A quantum dot of 17 unit cubes in four layers

Layer 1:
· · · · ·
· · · · ·
· A · · ·
· · · · ·

Layer 2:
· · · · ·
· · · · ·
B C D E ·
F · · G ·

Layer 3:
· · · · ·
· · H · ·
I J K L M
· · · · ·

Layer 4:
· · N · ·
· · O · ·
· · P Q ·
· · · · ·

Layers are stacked along z, with x to the right and y up the page. Bound the lowest eigenvalue λ of the continuum −∇² in the union of A to Q, with ψ = 0 on its surface. Which shared faces matter most to the lower bound?

Bounds are rounded outwards (lower ones down, upper ones up). Gaps and losses come from the printed bounds.

Enlarging the dot lowers λ, so the enclosing 5×4×4 box gives λ ≥ π²(1/25 + 1/16 + 1/16) ≥ 1.628. The ball of the same volume 17, with a radius just under 1.5951, lies lower too (Faber–Krahn), so λ ≥ π²/1.5951² ≥ 3.879. Along a wall-to-wall chord of length ℓ, the kinetic energy is at least π²/ℓ² per unit probability. Summed over the axis-parallel chords through a point, 1/ℓ² is 1/25 + 1/9 + 1/4 = 361/900 in K; 1/16 + 1/9 + 1/4 = 61/144 in E; 1/9 + 1/9 + 1/4 = 17/36 in P; 1/16 + 1/4 + 1/4 = 9/16 in B; 1/25 + 1/9 + 1 = 259/225 in J and L; 1/16 + 1/9 + 1 = 169/144 in C and D; and no less in A, F, G, H, I, M, N, O and Q. So λ ≥ 361π²/900 ≥ 3.958.

A plane section, which costs at least its own lowest level (certified separately), can replace two of the chords. Each cube then pays for its section and for the chord normal to it.

normal | sections and their lower bounds | a cheapest cube | λ ≥
x | DHKNOP 4.48; EGLQ 9.35; BFI 9.58; ACJ 10.96; M 19.73 | K: 4.48 + π²/25 | 4.87
y | ABCDEIJKLMPQ 2.35; HO 12.33; F, G, N 19.73 | P: 2.35 + π²/9 | 3.44
z | HIJKLM 7.97; BCDEFG 9.15; NOPQ 9.35; A 19.73 | J: 7.97 + π²/9 | 9.06

The inscribed 4×1×2 box BCDEIJKL gives λ ≤ 21π²/16 ≤ 12.96. A better trial state mixes the normalized ground states of four boxes, each extended by zero: u₁ on BCDEIJKL (4×1×2, level 12.96), u₂ on DEKLPQ (2×1×3, level 13.44), u₃ on HKOP (1×2×2, level 14.81) and u₄ on EG (1×2×1, level 22.21). Where they overlap, (∫uᵢuⱼ, ∫∇uᵢ·∇uⱼ) is (0.486, 5.64) for u₁u₂; (0.110, 0.0684) for u₁u₃; (0.0864, 0.481) for u₁u₄; (0.291, 1.77) for u₂u₃; (0.129, 0.779) for u₂u₄. These are rounded to the safe side, and ψ = 10u₁ + 10u₂ + 9u₃ + u₄ has ∫ψ² ≥ 455.688 and ∫|∇ψ|² ≤ 5345.932, so λ ≤ 11.74.

Hersch's method gives each shared face its own number p, and adds p∫ψ² over that face to the energy on one side and −p∫ψ² on the other, which changes nothing in total. Each cube then separates into intervals with these Robin coefficients at their ends (∞ at walls), and λ is at least the lowest cube's level. The table gives each interval's two coefficients and its ground state, with rounded constants and coordinates measured within the cube, and adds up the exact levels, each rounded down.

cube | x ends: ground state | y | z | level ≥
A | (∞, ∞): sin(πx) | (∞, ∞): sin(πy) | (∞, −3.2): sinh(3.19z) | 9.86 + 9.86 − 10.18 = 9.54
B | (∞, −1.2): sinh(0.790x) | (3.2, ∞): sin(2.48(1−y)) | (∞, 0.9): sin(1.99z) | −0.63 + 6.15 + 3.97 = 9.49
C | (1.2, −0.6): sinh(0.316x + 0.27) | (∞, ∞): sin(πy) | (3.2, −0.8): sinh(0.299z + 0.094) | −0.11 + 9.86 − 0.09 = 9.66
D | (0.6, 0.2): cos(0.848x − 0.62) | (∞, ∞): sin(πy) | (∞, −1.3): sinh(0.978z) | 0.71 + 9.86 − 0.96 = 9.61
E | (−0.2, ∞): sin(1.43(1−x)) | (3.2, ∞): sin(2.48(1−y)) | (∞, −0.5): sin(1.17z) | 2.05 + 6.15 + 1.35 = 9.55
F | (∞, ∞): sin(πx) | (∞, −3.2): sinh(3.19y) | (∞, ∞): sin(πz) | 9.86 − 10.18 + 9.86 = 9.54
G | (∞, ∞): sin(πx) | (∞, −3.2): sinh(3.19y) | (∞, ∞): sin(πz) | 9.86 − 10.18 + 9.86 = 9.54
H | (∞, ∞): sin(πx) | (−2, ∞): sinh(1.92(1−y)) | (∞, 0.6): sin(1.88z) | 9.86 − 3.67 + 3.53 = 9.72
I | (∞, −1.2): sinh(0.790x) | (∞, ∞): sin(πy) | (−0.9, ∞): sin(0.542(1−z)) | −0.63 + 9.86 + 0.29 = 9.52
J | (1.2, −2): cosh(2.02x + 0.68) | (∞, ∞): sin(πy) | (0.8, ∞): sin(1.96(1−z)) | −4.08 + 9.86 + 3.83 = 9.61
K | (2, 1.2): cos(1.56x − 0.91) | (∞, 2): sin(2.29y) | (1.3, 0.9): cos(1.35z − 0.77) | 2.44 + 5.23 + 1.82 = 9.49
L | (−1.2, 3.2): sinh(1.07(1−x) + 0.35) | (∞, ∞): sin(πy) | (0.5, 0.5): cos(0.960z − 0.48) | −1.14 + 9.86 + 0.92 = 9.64
M | (−3.2, ∞): sinh(3.19(1−x)) | (∞, ∞): sin(πy) | (∞, ∞): sin(πz) | −10.18 + 9.86 + 9.86 = 9.54
N | (∞, ∞): sin(πx) | (−3.2, ∞): sinh(3.19(1−y)) | (∞, ∞): sin(πz) | 9.86 − 10.18 + 9.86 = 9.54
O | (∞, ∞): sin(πx) | (−1.3, 3.2): sinh(1.20(1−y) + 0.39) | (−0.6, ∞): sin(1.05(1−z)) | 9.86 − 1.44 + 1.10 = 9.52
P | (∞, 1.5): sin(2.17x) | (∞, 1.3): sin(2.12y) | (−0.9, ∞): sin(0.542(1−z)) | 4.72 + 4.49 + 0.29 = 9.50
Q | (−1.5, ∞): sinh(1.29(1−x)) | (∞, ∞): sin(πy) | (−0.5, ∞): sin(1.17(1−z)) | −1.66 + 9.86 + 1.35 = 9.55

Hence λ ≥ 9.49, set by B and K, which beats the planes' 9.06. Subdividing tightens this. Each row below uses the optimal p on its grid for the lower bound, and Rayleigh–Ritz with piecewise triquadratic functions for the upper one. Graded parts grow as 1:3:5 from both ends.

parts per side | numbers p | functions | lower | upper | gap/upper | time
1 | 21 | 43 | 9.57 | 10.84 | 12% | 9 ms
2 equal | 288 | 663 | 9.85 | 10.66 | 7.6% | 40 ms
4 equal | 2784 | 6895 | 10.17 | 10.56 | 3.7% | 0.7 s
4 graded | 2784 | 6895 | 10.27 | 10.54 | 2.6% | 0.8 s
6 graded | 9936 | 25223 | 10.38 | 10.52 | 1.3% | 4.0 s

The undivided cubes give 9.573 with optimal p. Here one face at a time is held at p = 0, a plain Neumann cut, and the others are re-optimized.

face | size of its best p | λ ≥ | loss
H–K | 2.05 | 8.213 | 1.360
J–K | 2.03 | 8.819 | 0.754
K–L | 1.24 | 9.042 | 0.531
D–K | 1.31 | 9.108 | 0.465
K–P | 0.86 | 9.260 | 0.313
P–Q | 1.49 | 9.276 | 0.297
E–G | 3.20 | 9.336 | 0.237
O–P | 1.25 | 9.346 | 0.227
L–M | 3.20 | 9.481 | 0.092
H–O | 0.65 | 9.524 | 0.049
C–J | 0.84 | 9.525 | 0.048
N–O | 3.20 | 9.533 | 0.040
A–C | 3.20 | 9.537 | 0.036
E–L | 0.53 | 9.543 | 0.030

No other face costs more than the last row. The largest p, 3.20 at A–C (tied with four others), isn't the most needed: its two cubes hold 2.7% of the best trial state, and those of H–K hold 49%.